LiHe₃⁸⁺ as an irregular cluster: a lower bound from the local energy of a combination of Slater functions

An electron moves around these fixed nuclei, with positions (x, y, z) in bohr:
  1: charge 3 at (0.08, −0.22, 0.03)
  2: charge 2 at (0.38, 0.25, −0.04)
  3: charge 2 at (−0.19, 0.48, 0.02)
  4: charge 2 at (−0.43, 0.02, −0.05)
E is the ground-state energy. In atomic units, without the constant repulsion between the nuclei, H = −∇²/2 + V, where V is the sum over the nuclei of −(charge)/(distance from the nucleus). Write Δ for ∇².
A variational calculation with many Gaussians gives E ≈ −15.12 (computed). The task is to prove a lower bound without a basis set.

Terms that are alike share a coefficient, and are written as sums:
  Σ is over all the nuclei
  Σ_A is over nucleus 1
  Σ_B is over nucleus 2
  Σ_C is over nucleus 3
  Σ_K is over the pair (3, 4), 0.52 apart
  Σ_L is over the pair (1, 2), 0.56 apart
  Σ_M is over the pair (1, 4), 0.57 apart
  Σ_N is over the pair (2, 3), 0.62 apart
  Σ_O is over the pair (1, 3), 0.75 apart
Inside a sum, a is the electron's distance from the first nucleus and b from the second. So |∇a| = 1 and Δa = 2/a, and c = ∇a·∇b is the cosine of the angle between the directions to the two nuclei. Also r² = x² + y² + z².

For a positive function P, which may have cusps but no kink across a surface, the local energy of φ = P is
  W = Hφ/φ = V − ΔP/(2P).
For any state ψ, integration by parts gives ⟨ψ|H − W|ψ⟩ = ∫|∇ψ − ψ∇φ/φ|²/2 ≥ 0, so E ≥ inf W (Barta's inequality). If P is a linear combination of fixed functions, W ≥ a given bound is one linear constraint on the coefficients for each point, so the best bound comes from linear programs, and needs no integrals. Only a few constraints are active. Adding a multiple of f to P changes W at the rate ((V − W)f − Δf/2)/P. The sum of these rates, weighted by the active constraints' Lagrange multipliers, is the rate at which the best bound starts to change, so it gives the coefficient's sign. The exception is an f that outgrows P far away, as a negative coefficient would then make P negative. Limits are for ε → 0⁺. Where W diverges, the constraint is that its leading coefficient is not negative, and the rates are those of that coefficient. The rates use the printed coefficients. Multipliers and optimized values are only computed. The multipliers add up to 1, apart from those where W diverges, and negligible ones are left out. “Proved” means that P > 0 and W ≥ the bound were verified for all configurations by interval arithmetic on boxes, with 1/r as a coordinate far away, and with each pole bounded through its coefficient. Proved bounds are rounded down, and the gaps and their percentages come from the bounds and E as printed.

Far away, W tends to −k²/2 if P falls off as exp(−kr), so the bound can only approach E if k ≤ √(−2E) ≈ 5.50. Start with equal orbitals on all the nuclei, P = Σ(exp(−5.1a)). At a nucleus, W has a pole with coefficient 5.1/P minus the charge. For one nucleus of each kind:
  nucleus 1: P ≈ 1.134, coefficient 1.497
  nucleus 2: P ≈ 1.113, coefficient 2.582
  nucleus 3: P ≈ 1.134, coefficient 2.497
  nucleus 4: P ≈ 1.138, coefficient 2.482
No pole is negative, and E ≥ −23.1 is proved, which leaves a gap of 8.0 to the computed E. W is lowest at (−0.02, 0.09, −0.01), 0.33 from nucleus 1, which is constraint (1).

Each new term comes from a scan of simple ones, with exponents and constants sized from the variational calculation. Every candidate in turn is added, with all the coefficients roughly optimized, and is set aside if that fails or makes them very large. One of the rest is picked by how close its bound comes to the computed E, with a penalty for a long formula. The other candidates shown are sampled afterwards, favouring those that gain, but leaving out any that beat it or nearly tie. Pairs of the candidates shown are tried too, though some may be skipped. A pair is kept only if it looks clearly better than those tried that include the term picked and have no tiny coefficient. The search also tries dropping a term that it added earlier. These tries are reported only when they are adopted.

Round 1. About 170 candidates are tried for a term βf, including these:
  f = Σ_O(exp(−4.08a − 1.02b)), Δf = Σ_O((−8.16/a − 2.04/b + 1.0404(17 + 8c)) exp(−4.08a − 1.02b)).
  f = Σ_L((a + b) exp(−2.55a − 2.55b)), Δf = Σ_L((2/a − 5.1(a + b)/a + 2/b − 5.1(a + b)/b − 10.2(1 + c) + 13.005(1 + c)(a + b)) exp(−2.55a − 2.55b)). It outgrows P far away, so β ≥ 0.
  f = Σ_K(a exp(−5.1b)), Δf = Σ_K((2/a − 10.2a/b + 26.01a − 10.2c) exp(−5.1b)). It outgrows P far away, so β ≥ 0.
  f = Σ_M(exp(−2.55a − 2.55b)), Δf = Σ_M((−5.1/a − 5.1/b + 13.005(1 + c)) exp(−2.55a − 2.55b)).
  f = exp(−5.1√(0.2 + r²)), Δf = (26.01r²/(0.2 + r²) + 5.1r²/((0.2 + r²)√(0.2 + r²)) − 15.3/√(0.2 + r²)) exp(−5.1√(0.2 + r²)).
With all the coefficients optimized again:
  f | rate at (1) | best β | bound
  Σ_O(exp(−4.08a − 1.02b)) | 3.1 | 5.9 | −19.1
  Σ_L((a + b) exp(−2.55a − 2.55b)) | 1.4 | 3.8 | −20.5
  Σ_K(a exp(−5.1b)) | −0.36 | no gain (meaning under about 1% of what is left to gain)
  Σ_M(exp(−2.55a − 2.55b)) | 2.3 | 4.9 | −21.1
  exp(−5.1√(0.2 + r²)) | 2.9 | 5.4 | −18.1
Keep exp(−5.1√(0.2 + r²)), so that P = Σ(exp(−5.1a)) + β exp(−5.1√(0.2 + r²)).
With β = 5, E ≥ −18.2 is proved, which leaves a gap of 3.1.

Round 2. About 170 candidates are tried for a term γf, including these:
  f = Σ_K(exp(−5.1a − 2.55b)), Δf = Σ_K((−10.2/a − 5.1/b + 6.5025(5 + 4c)) exp(−5.1a − 2.55b)).
  f = Σ_A(a³ exp(−5.1a)), Δf = Σ_A((12a − 40.8a² + 26.01a³) exp(−5.1a)). It outgrows P far away, so γ ≥ 0.
  f = Σ_O(exp(−2.55a − 2.55b)), Δf = Σ_O((−5.1/a − 5.1/b + 13.005(1 + c)) exp(−2.55a − 2.55b)).
  f = Σ_K((a² − b²) exp(−10a)), Δf = Σ_K((−60a + 20b²/a + 100a² − 100b² + 40bc) exp(−10a)).
  f = Σ_C(a³ exp(−5.1a)), Δf = Σ_C((12a − 40.8a² + 26.01a³) exp(−5.1a)). It outgrows P far away, so γ ≥ 0.
  f = Σ_N(ab exp(−5a − 5b)), Δf = Σ_N((2a/b + 2b/a − 10a(2 + c) − 10b(2 + c) + 2c + 50ab(1 + c)) exp(−5a − 5b)).
  f = Σ_L((a − b)² exp(−2.55a − 2.55b)), Δf = Σ_L((4(a − b)/a − 5.1(a − b)²/a − 4(a − b)/b − 5.1(a − b)²/b + 4(1 − c) + 13.005(1 + c)(a − b)²) exp(−2.55a − 2.55b)).
With all the coefficients optimized again:
  f | best γ | bound
  Σ_K(exp(−5.1a − 2.55b)) | 0.080 | −17.93
  Σ_A(a³ exp(−5.1a)) | no gain
  Σ_O(exp(−2.55a − 2.55b)) | 2.6 | −17.14
  Σ_K((a² − b²) exp(−10a)) | 1.2 | −17.60
  Σ_C(a³ exp(−5.1a)) | no gain
  Σ_N(ab exp(−5a − 5b)) | 28 | −17.98
  Σ_L((a − b)² exp(−2.55a − 2.55b)) | 1.4 | −18.08
Keep Σ_O(exp(−2.55a − 2.55b)), so that P = Σ(exp(−5.1a)) + β exp(−5.1√(0.2 + r²)) + γ Σ_O(exp(−2.55a − 2.55b)).
With γ = 3 and β = 5.4, E ≥ −17.2 is proved, which leaves a gap of 2.1.
At the optimum, the active constraints are:
  (1) (0.32, −0.05, 0), 0.30 from nucleus 1: multiplier 0.75
  (2) (0.155, −0.154, 0.002), 0.10 from nucleus 1: multiplier 0.25

Round 3. So far k = 5.1. Try other values in P = Σ(exp(−ka)) + β exp(−k√(0.2 + r²)) + γ Σ_O(exp(−0.5ka − 0.5kb)), optimizing the coefficients for each:
  k = 3.9: −19.07
  k = 4.3: −18.13
  k = 4.7: −17.48
  k = 5.1: −17.14
  k = 5.4: −17.30
So k stays at 5.1.

Round 4. About 170 candidates are tried for a term δf, including these:
  f = Σ_M((b² − a²) exp(−10b)), Δf = Σ_M((20a²/b − 60b − 100a² + 40ac + 100b²) exp(−10b)).
  f = Σ_N((a + b)² exp(−2.55a − 2.55b)), Δf = Σ_N((4(a + b)/a − 5.1(a + b)²/a + 4(a + b)/b − 5.1(a + b)²/b + 4(1 + c) − 20.4(1 + c)(a + b) + 13.005(1 + c)(a + b)²) exp(−2.55a − 2.55b)). It outgrows P far away, so δ ≥ 0.
  f = Σ_B(exp(−10a)), Δf = Σ_B((100 − 20/a) exp(−10a)).
  f = z² exp(−5.1√(0.2 + r²))/(0.2 + r²), Δf = (2/(0.2 + r²) − 35.7z²/((0.2 + r²)√(0.2 + r²)) − 14z²/(0.2 + r²)² + 26.01r²z²/(0.2 + r²)² + 25.5r²z²/((0.2 + r²)²√(0.2 + r²)) + 8r²z²/(0.2 + r²)³) exp(−5.1√(0.2 + r²)).
  f = Σ_N(ab exp(−2.55a − 2.55b)), Δf = Σ_N((2a/b + 2b/a − 5.1a(2 + c) − 5.1b(2 + c) + 2c + 13.005ab(1 + c)) exp(−2.55a − 2.55b)). It outgrows P far away, so δ ≥ 0.
  f = Σ_M(exp(−2.55a − 5.1b)), Δf = Σ_M((−5.1/a − 10.2/b + 6.5025(5 + 4c)) exp(−2.55a − 5.1b)).
With all the coefficients optimized again:
  f | rates at (1), (2) | weighted sum | best δ | bound
  Σ_M((b² − a²) exp(−10b)) | −0.0049, −0.013 | −0.0069 | no gain
  Σ_N((a + b)² exp(−2.55a − 2.55b)) | 0.023, −0.80 | −0.18 | no gain
  Σ_B(exp(−10a)) | −1.0, −0.32 | −0.83 | −0.26 | −16.98
  z² exp(−5.1√(0.2 + r²))/(0.2 + r²) | −0.19, −0.21 | −0.20 | −2.1 | −16.81
  Σ_N(ab exp(−2.55a − 2.55b)) | 0.0035, −0.18 | −0.042 | no gain
  Σ_M(exp(−2.55a − 5.1b)) | −0.15, −0.26 | −0.18 | −0.21 | −17.10
Keep z² exp(−5.1√(0.2 + r²))/(0.2 + r²), so that P = Σ(exp(−5.1a)) + β exp(−5.1√(0.2 + r²)) + γ Σ_O(exp(−2.55a − 2.55b)) + δz² exp(−5.1√(0.2 + r²))/(0.2 + r²).
With δ = −2, γ = 4 and β = 5.4, E ≥ −16.86 is proved, which leaves a gap of 1.7.
At the optimum, the active constraints are:
  (1) (−0.36, 0.23, −0.08), 0.22 from nucleus 4: multiplier 0.52
  (2) (0.35, −0.03, −0.02), 0.28 from nucleus 2: multiplier 0.27
  (3) (0.03, 0.02, −0.52), 0.60 from nucleus 1: multiplier 0.14
  (4) (0.17, −0.19, 0), 0.099 from nucleus 1: multiplier 0.07

Round 5. About 170 candidates are tried for a term ηf, including these:
  f = Σ_O((a + b)² exp(−2.55a − 2.55b)), Δf = Σ_O((4(a + b)/a − 5.1(a + b)²/a + 4(a + b)/b − 5.1(a + b)²/b + 4(1 + c) − 20.4(1 + c)(a + b) + 13.005(1 + c)(a + b)²) exp(−2.55a − 2.55b)). It outgrows P far away, so η ≥ 0.
  f = Σ_O(exp(−5.1b)/(0.3 + a)), Δf = Σ_O((−10.2/(b(0.3 + a)) + 26.01/(0.3 + a) − 2/(a(0.3 + a)²) + 10.2c/(0.3 + a)² + 2/(0.3 + a)³) exp(−5.1b)).
  f = Σ_O(exp(−5.1b)/(1 + a)), Δf = Σ_O((−10.2/(b(1 + a)) + 26.01/(1 + a) − 2/(a(1 + a)²) + 10.2c/(1 + a)² + 2/(1 + a)³) exp(−5.1b)).
  f = Σ_K(exp(−5.1a)/(0.3 + b)), Δf = Σ_K((−10.2/(a(0.3 + b)) + 26.01/(0.3 + b) − 2/(b(0.3 + b)²) + 10.2c/(0.3 + b)² + 2/(0.3 + b)³) exp(−5.1a)).
  f = x² exp(−5.1√(0.2 + r²))/(0.2 + r²), Δf = (2/(0.2 + r²) − 35.7x²/((0.2 + r²)√(0.2 + r²)) − 14x²/(0.2 + r²)² + 26.01r²x²/(0.2 + r²)² + 25.5r²x²/((0.2 + r²)²√(0.2 + r²)) + 8r²x²/(0.2 + r²)³) exp(−5.1√(0.2 + r²)).
With all the coefficients optimized again:
  f | rates at (1), (2), (3), (4) | weighted sum | best η | bound
  Σ_O((a + b)² exp(−2.55a − 2.55b)) | −0.134, 0.00321, 0.882, −0.915 | −0.0094 | no gain
  Σ_O(exp(−5.1b)/(0.3 + a)) | −0.28, −0.35, −0.31, −0.42 | −0.31 | −0.97 | −16.58
  Σ_O(exp(−5.1b)/(1 + a)) | −0.19, −0.16, −0.14, −0.26 | −0.18 | −1.5 | −16.64
  Σ_K(exp(−5.1a)/(0.3 + b)) | 3.4, −0.29, −0.39, −0.46 | 1.6 | 0.030 | −16.79
  x² exp(−5.1√(0.2 + r²))/(0.2 + r²) | 0.14, 0.45, −0.16, −0.048 | 0.17 | 0.78 | −16.71
Keep Σ_O(exp(−5.1b)/(0.3 + a)), so that P = Σ(exp(−5.1a)) + β exp(−5.1√(0.2 + r²)) + γ Σ_O(exp(−2.55a − 2.55b)) + δz² exp(−5.1√(0.2 + r²))/(0.2 + r²) + η Σ_O(exp(−5.1b)/(0.3 + a)).
With η = −0.9, δ = −2.3, γ = 5.2 and β = 5.4, E ≥ −16.61 is proved, which leaves a gap of 1.5.

Round 6. About 170 candidates are tried for a term ζf, including these:
  f = Σ_M(ab exp(−2.55a − 2.55b)), Δf = Σ_M((2a/b + 2b/a − 5.1a(2 + c) − 5.1b(2 + c) + 2c + 13.005ab(1 + c)) exp(−2.55a − 2.55b)). It outgrows P far away, so ζ ≥ 0.
  f = x² exp(−10√(0.2 + r²)), Δf = (2 + 100r²x²/(0.2 + r²) + 10r²x²/((0.2 + r²)√(0.2 + r²)) − 70x²/√(0.2 + r²)) exp(−10√(0.2 + r²)).
  f = Σ_O(b exp(−5.1a)), Δf = Σ_O((2/b − 10.2b/a + 26.01b − 10.2c) exp(−5.1a)). It outgrows P far away, so ζ ≥ 0.
  f = Σ_C(a exp(−15a)), Δf = Σ_C((2/a − 60 + 225a) exp(−15a)).
  f = Σ_M(exp(−1.02a − 4.08b)), Δf = Σ_M((−2.04/a − 8.16/b + 1.0404(17 + 8c)) exp(−1.02a − 4.08b)).
  f = Σ_C(a² exp(−10a)), Δf = Σ_C((6 − 60a + 100a²) exp(−10a)).
With all the coefficients optimized again:
  f | best ζ | bound
  Σ_M(ab exp(−2.55a − 2.55b)) | no gain
  x² exp(−10√(0.2 + r²)) | 56 | −16.35
  Σ_O(b exp(−5.1a)) | no gain
  Σ_C(a exp(−15a)) | no gain
  Σ_M(exp(−1.02a − 4.08b)) | −0.18 | −16.55
  Σ_C(a² exp(−10a)) | 2.4 | −16.56
Keep x² exp(−10√(0.2 + r²)), so that P = Σ(exp(−5.1a)) + β exp(−5.1√(0.2 + r²)) + γ Σ_O(exp(−2.55a − 2.55b)) + δz² exp(−5.1√(0.2 + r²))/(0.2 + r²) + η Σ_O(exp(−5.1b)/(0.3 + a)) + ζx² exp(−10√(0.2 + r²)).
With ζ = 60, η = −1, δ = −1.3, γ = 6 and β = 4, E ≥ −16.38 is proved, which leaves a gap of 1.3.

In all, P = Σ(exp(−5.1a)) + 4 exp(−5.1√(0.2 + r²)) + 6 Σ_O(exp(−2.55a − 2.55b)) − 1.3z² exp(−5.1√(0.2 + r²))/(0.2 + r²) − Σ_O(exp(−5.1b)/(0.3 + a)) + 60x² exp(−10√(0.2 + r²))
gives E ≥ −16.38. The gap is 8.3% of the binding energy, −E.